Counting the levels of the Cornell potential for bottomonium

In the continuum in three dimensions, H = −0.2∇² + V(r), in GeV and GeV⁻¹, for two quarks of mass 5, with V(r) = −0.25/r + 0.2r. For E = 1.6, 1.3 and 1, limit the number N(ℓ) of levels below E with angular momentum ℓ, and the total Σ(2ℓ + 1)N(ℓ).

Limits and their constants are rounded outwards to the digits shown (lower ones down, upper ones up), before being turned into whole counts. The tables' limits and the percentages come from the printed numbers.

In t = ln r, N(ℓ) counts the levels of −d²/dt² − q below −λ², where λ = ℓ + ½ and q = r²(E − V)/0.2. At E = 1.6, q = 1.25r + 8r² − r³, which peaks at r ≈ 5.4 and vanishes at 8.15. As q ≤ 82.57 ≤ 9.5², only ℓ ≤ 8 can count (Hardy). Each nodal interval needs its own share of ∫q₊^p dt, where q₊ = max(q, 0) (Bargmann for p = 1, otherwise Glaser–Martin–Grosse–Thirring):
∫q₊ dt ≈ 95.430, times 1/2, gives N ≤ 47.72/λ
∫q₊² dt ≈ 5273.0, times 3/16, gives N ≤ 988.7/λ³
∫q₊⁴ dt ≈ 2.4752×10⁷, times 945/8192, gives N ≤ 2856000/λ⁷
∫√q₊ dt ≈ 16.782, times 2/π, gives N ≤ 10.69, as V is monotonic (Calogero–Cohn)
Solvable wells in t, with y ∝ r^b, give both limits. Morse's c + A(2y − y²) has ⌈(√A − √(λ² − c))/|b| − ½⌉ levels. A negative count means none. Interval arithmetic proves:
(a) Aimed at ℓ = 0, y = (r/5.4)² allows q ≥ 82(2y − y²), so N ≥ ⌈4.027 − λ/2⌉.
(b) Aimed at ℓ = 0, y = (r/5.4)^(3/2) allows q ≤ 0.01 + 84(2y − y²), so N ≤ ⌈5.611 − 2√(λ² − 0.01)/3⌉.
The table has the three integral limits that depend on λ, which are to be rounded down, and the lettered ones, which are to be rounded up. Then come the range that all the limits prove, Calogero and Cohn's included, and the true N from a validated node count.
ℓ | p=1 | p=2 | p=4 | (a) | (b) | proved | N
0 | 95.5 | 7910 | 366000000 | 3.77 | 5.29 | 4–6 | 5
1 | 31.9 | 293 | 168000 | 3.27 | 4.62 | 4–5 | 4
2 | 19.1 | 63.3 | 4680 | 2.77 | 3.95 | 3–4 | 4
3 | 13.7 | 23.1 | 444 | 2.27 | 3.28 | 3–4 | 3
4 | 10.7 | 10.9 | 76.5 | 1.77 | 2.62 | 2–3 | 3
5 | 8.68 | 5.95 | 18.8 | 1.27 | 1.95 | 2 | 2
6 | 7.35 | 3.61 | 5.83 | 0.77 | 1.28 | 1–2 | 2
7 | 6.37 | 2.35 | 2.14 | 0.27 | 0.62 | 1 | 1
8 | 5.62 | 1.61 | 0.90 | −0.23 | −0.05 | 0 | 0
The total, 148, is bracketed by 4 + 12 + 15 + 21 + 18 + 22 + 13 + 15 = 120 and 6 + 15 + 20 + 28 + 27 + 22 + 26 + 15 = 159. For ℓ ≤ 8, Bargmann alone allows 818, and all the integrals 374. Numerically, as λ rises from ½, N drops at λ ≈ 1.26, 3.02, 4.77, 6.51 and 8.23. These have Σλ ≈ 23.79 and Σλ³ ≈ 971.4, which are 50% and 98% of their Lieb–Thirring limits, 47.72 and 988.7.

At E = 1.3, q = 1.25r + 6.5r² − r³, which peaks at r ≈ 4.4 and vanishes at 6.69. As q ≤ 46.17 ≤ 7.5², only ℓ ≤ 6 can count. The integrals are about 54.014, 1662.5, 2436300 and 12.827, so N ≤ 27.01/λ, 311.8/λ³, 281100/λ⁷ and 8.17.
(a) Aimed at ℓ = 0, y = (r/4.4)² allows q ≥ 46(2y − y²), so N ≥ ⌈2.891 − λ/2⌉.
(b) Aimed at ℓ = 0, y = (r/4.4)^(3/2) allows q ≤ 0.01 + 47(2y − y²), so N ≤ ⌈4.071 − 2√(λ² − 0.01)/3⌉.
ℓ | p=1 | p=2 | p=4 | (a) | (b) | proved | N
0 | 54.1 | 2500 | 36000000 | 2.64 | 3.75 | 3–4 | 4
1 | 18.1 | 92.4 | 16500 | 2.14 | 3.08 | 3–4 | 3
2 | 10.9 | 19.96 | 461 | 1.64 | 2.41 | 2–3 | 3
3 | 7.72 | 7.28 | 43.7 | 1.14 | 1.74 | 2 | 2
4 | 6.01 | 3.43 | 7.53 | 0.64 | 1.08 | 1–2 | 1
5 | 4.92 | 1.88 | 1.85 | 0.14 | 0.41 | 1 | 1
6 | 4.16 | 1.14 | 0.58 | −0.36 | −0.26 | 0 | 0
The total, 62, is bracketed by 3 + 9 + 10 + 14 + 9 + 11 = 56 and 4 + 12 + 15 + 14 + 18 + 11 = 74.

At E = 1, q = 1.25r + 5r² − r³, which peaks at r ≈ 3.5 and vanishes at 5.24. As q ≤ 22.77 ≤ 5.5², only ℓ ≤ 4 can count. The integrals are about 27.235, 410.80, 146040 and 9.3308, so N ≤ 13.62/λ, 77.03/λ³, 16850/λ⁷ and 5.95.
(a) Aimed at ℓ = 3, y = (r/3.5)² allows q ≥ −0.28 + 23(2y − y²), so N ≥ ⌈1.897 − √(λ² + 0.28)/2⌉.
(b) Aimed at ℓ = 0, y = (r/3.6)² allows q ≥ 22(2y − y²), so N ≥ ⌈1.845 − λ/2⌉.
(c) Aimed at ℓ = 0, y = (r/3.5)^(3/2) allows q ≤ 0.01 + 23(2y − y²), so N ≤ ⌈2.698 − 2√(λ² − 0.01)/3⌉.
ℓ | p=1 | p=2 | p=4 | (a) | (b) | (c) | proved | N
0 | 27.3 | 617 | 2160000 | 1.53 | 1.59 | 2.38 | 2–3 | 3
1 | 9.08 | 22.9 | 987 | 1.10 | 1.09 | 1.71 | 2 | 2
2 | 5.45 | 4.93 | 27.7 | 0.61 | 0.59 | 1.04 | 1–2 | 1
3 | 3.90 | 1.80 | 2.62 | 0.12 | 0.09 | 0.37 | 1 | 1
4 | 3.03 | 0.85 | 0.46 | −0.37 | −0.41 | −0.30 | 0 | 0
The total, 21, is bracketed by 2 + 6 + 5 + 7 = 20 and 3 + 6 + 10 + 7 = 26.